The terms of spin 5/2 of g⁹ with contact repulsion: a test of Hund's first rule by pair counting

Nine spin-½ fermions occupy the 18 states of one l = 4 shell, without spin–orbit coupling. With n_λ the number of pairs of orbital angular momentum λ,
H = 100 n₀ + 26 n₂ + 16 n₄ + 14 n₆ + 20 n₈,
scaled and rounded from a contact repulsion. Bound E, the lowest of the 95 terms of spin 5/2, and compare it with the term that Hund's rules pick.

Bounds are rounded outwards (lower ones down, upper ones up), and the certificate's collected terms down. Gaps and percentages come from the printed numbers.

Hund's term ¹⁰S occurs once and contains the determinant with m = 4, …, −4 up. That has n₁ = 3, n₃ = 7, n₅ = 11 and n₇ = 15, so E(¹⁰S) = 0. Likewise m = 4, 3, 2, 1, 0, −1, −2 up and m = 4, 3 down is a ⁶T state with n₁ = 107/60, n₂ = 17/44, n₃ ≈ 4.60, n₄ = 31/26, n₅ ≈ 8.01, n₆ = 53/20, n₇ ≈ 13.61 and n₈ ≈ 3.77, so, from the unrounded numbers, E ≤ 141.7.

Minimizing ⟨H⟩ over mean n_λ ≥ 0, under conditions that every state obeys, bounds E from below. Of the 36 pairs, spin 5/2 makes Y = n₁ + n₃ + n₅ + n₇ = S(S + 1)/2 + 3·9·7/8 = 28 triplets. So E ≥ 112.0, at n₁ = 28 and n₆ = 8. The squares of the charge and spin multipoles of rank k ≤ 8 can't be negative: G_k = 9 + 2 Σ R_k n_λ ≥ 0 and G′_k = 27 + 2 (Σ_(λ odd) − 3 Σ_(λ even)) R_k n_λ ≥ 0, with the 6j symbol R_k = 9(−1)^λ{4 4 λ; 4 4 k}. With v particles unpaired (the seniority), the quasi-spin Casimir gives n₀ = (9 − v)(11 − v)/36. The levels divide into 12 with v = 5, 46 with v = 7 and 37 with v = 9, so n₀ ≤ 2/3.

Each step imposes the violated condition that raises the bound most. Only the closest runners-up are named, and bounds come from the unrounded minima.
1. G₁ = 9 − (20 n₀ + 19 n₁ + 17 n₂ + 14 n₃ + 10 n₄ + 5 n₅ − n₆ − 8 n₇ − 16 n₈)/10 is −43.4 there. Imposing G₁ ≥ 0 gains nothing, but moves the minimum to n₅ = 322/13, n₆ = 8 and n₇ = 42/13.
2. G₂ = 9 + (1540 n₀ + 1309 n₁ + 883 n₂ + 334 n₃ − 230 n₄ − 665 n₅ − 791 n₆ − 392 n₇ + 784 n₈)/770 is −22.3 there. Imposing G₂ ≥ 0 gains nothing, but moves the minimum to n₁ = 68/9, n₅ = 118/13, n₆ = 8 and n₇ ≈ 11.368.
3. G₃ = 9 − (770 n₀ + 539 n₁ + 167 n₂ − 191 n₃ − 365 n₄ − 245 n₅ + 119 n₆ + 392 n₇ − 196 n₈)/385 is −9.85 there. Imposing G₃ ≥ 0 gains nothing, but moves the minimum to n₁ = 1/3, n₃ = 455/33, n₅ = 29/39, n₆ = 8 and n₇ ≈ 13.14.
4. G′₄ = 27 − (6006 n₀ − 1001 n₁ − 897 n₂ + 949 n₃ − 1401 n₄ − 581 n₅ + 2163 n₆ + 784 n₇ + 588 n₈)/1001 is −12.9 there. Imposing G′₄ ≥ 0 gives E ≥ 116.3, at n₁ ≈ 1.46, n₃ ≈ 10.20, n₄ ≈ 2.15, n₅ ≈ 2.65, n₆ ≈ 5.85 and n₇ ≈ 13.69. In its place, G₇ (which was −4.4) would give 115.5.
5. G₄ = 9 + (2002 n₀ + 1001 n₁ − 299 n₂ − 949 n₃ − 467 n₄ + 581 n₅ + 721 n₆ − 784 n₇ + 196 n₈)/1001 is −5.18 there. Imposing G₄ ≥ 0 gives E ≥ 116.4, at n₁ ≈ 2.17, n₃ ≈ 9.22, n₄ ≈ 0.860, n₅ ≈ 4.46, n₆ ≈ 6.68, n₇ ≈ 12.15 and n₈ ≈ 0.461.
Now all 17 hold. For a certificate, subtract the conditions with rounded multipliers, collect terms, and give all 36 pairs the lowest coefficient:
H ≥ H − 1.24 G₁ − 1.39 G₂ − 0.974 G₃ − 0.328 G′₄ − 0.0343 G₄ + 15.3 (Y − 28)
≥ −470.001 + 103.547 n₀ + 16.294 n₁ + 26.652 n₂ + 16.293 n₃ + 16.288 n₄ + 16.290 n₅ + 16.289 n₆ + 16.291 n₇ + 16.290 n₈
≥ −470.001 + 36·16.288 ≥ 116.3. The unrounded certificate, which isn't printed, proves the stronger 116.4.

The best S = 5/2 vector in 104 determinants, with n_λ ≈ 9×10⁻⁷, 2.78, 0.38, 6.01, 1.96, 7.88, 3.91, 11.33, 1.75, gives E ≤ 131.1. Its excess of 14.8 over 116.3 comes from the certificate's terms (multiplier times value in the unrounded state), led by 0.328·13.4 for G′₄ (30%), 10.364·0.383 for n₂ (27%), 0.974·2.95 for G₃ (19%), 1.39·1.38 for G₂ (13%) and 1.24·1.00 for G₁ (8%). The linear program (2 ms) leaves a gap of 11% of 131.1, that vector's distance to ¹⁰S. For O cubic in the fermion operators, O†O + OO† ≥ 0 has no three-body part. These T1 and T2 conditions (0.1 s) raise the bound to 126.4 (gap 3.6%).
So 126.4 ≤ E − E(¹⁰S) ≤ 131.1, with the lower bound from the run with T1 and T2, whose own certificate isn't printed. The terms of spin 5/2 obey Hund's first rule, as the sum rules already show.

Lower and upper bounds on the lowest term of each spin, measured from ¹⁰S:
S | how many | linear program | + T1, T2 | at most
9/2 | 1 | 0.0 | 0.0 | 0.0
7/2 | 8 | 65.1 | 71.1 | 73.8
5/2 | 95 | 116.4 | 126.4 | 131.1
3/2 | 396 | 154.7 | 166.0 | 170.8
1/2 | 570 | 177.6 | 189.7 | 195.6
The ground state has S = 9/2, and a change of spin costs at least 71.1.